Ground state of 5 logarithmic charges on the interval (0, 1) beside 2 fixed charges

5 classical unit charges move on the interval (0, 1), with the pair energy −ln|x − x′|. Each also has the energy U(x) = −(1/2) ln|x| − (1/2) ln|x − 1|, from a charge 1/2 fixed at 0 and a charge 1/2 fixed at 1. Find the lowest energy E₀, and how close small clusters come to it from below.

Bounds are rounded outwards (lower ones down, upper ones up). Gaps come from the printed bounds.

With the order fixed, every term is convex, so the energy lies above its tangent plane and a stationary point is that sector's minimum. Following Stieltjes, let y = Π(x − x_i). The force on x_i from the other mobile charges is y″/(2y′), and must equal U′ = −(1/2)/x − (1/2)/(x − 1). So (x² − x)y″ + (2x − 1)y′ vanishes at all 5 zeros of y, and is a multiple of y. The leading power fixes the factor as 30.

The operator acts as x ↦ 2x − 1, x² ↦ 6x² − 4x, x³ ↦ 12x³ − 9x², x⁴ ↦ 20x⁴ − 16x³, x⁵ ↦ 30x⁵ − 25x⁴. Matching powers from the top, each coefficient is the one before times −5/2, −8/9, −3/8, −1/7, −1/30, so y is proportional to the shifted Jacobi polynomial 252x⁵ − 630x⁴ + 560x³ − 210x² + 30x − 1, with zeros at 0.047, 0.231, 0.5, 0.769, 0.953.

The energy needs only symmetric functions. The discriminant Π(x_i − x_j)² is 2⁻⁶·3⁻¹¹·5⁵·7⁻⁵, while |y(0)| = 2⁻²·3⁻²·7⁻¹ and |y(1)| = 2⁻²·3⁻²·7⁻¹. So
E₀ = 5 ln 2 + 7.5 ln 3 − 2.5 ln 5 + 3.5 ln 7,
which lies between 14.492418 and 14.492419.

Cluster bounds, for comparison. Averaging over all subsets of m charges, E is 20/(m(m − 1)) times the mean energy of a subset in the weaker field tU, with t = (m − 1)/4. The same equation gives a subset's minimum. The last column is the gap per pair, relative to the unit coupling.
m | t | polynomial | best positions | minimum | factor | lower bound | gap
2 | 1/4 | 12x² − 12x + 1 | 0.092, 0.908 | 0.82396 | 10 | 8.239 | 63%
3 | 1/2 | 32x³ − 48x² + 18x − 1 | 0.067, 0.5, 0.933 | 3.55069 | 10/3 | 11.835 | 27%
4 | 3/4 | 624x⁴ − 1248x³ + 792x² − 168x + 7 | 0.054, 0.32, 0.68, 0.946 | 8.09577 | 5/3 | 13.492 | 10%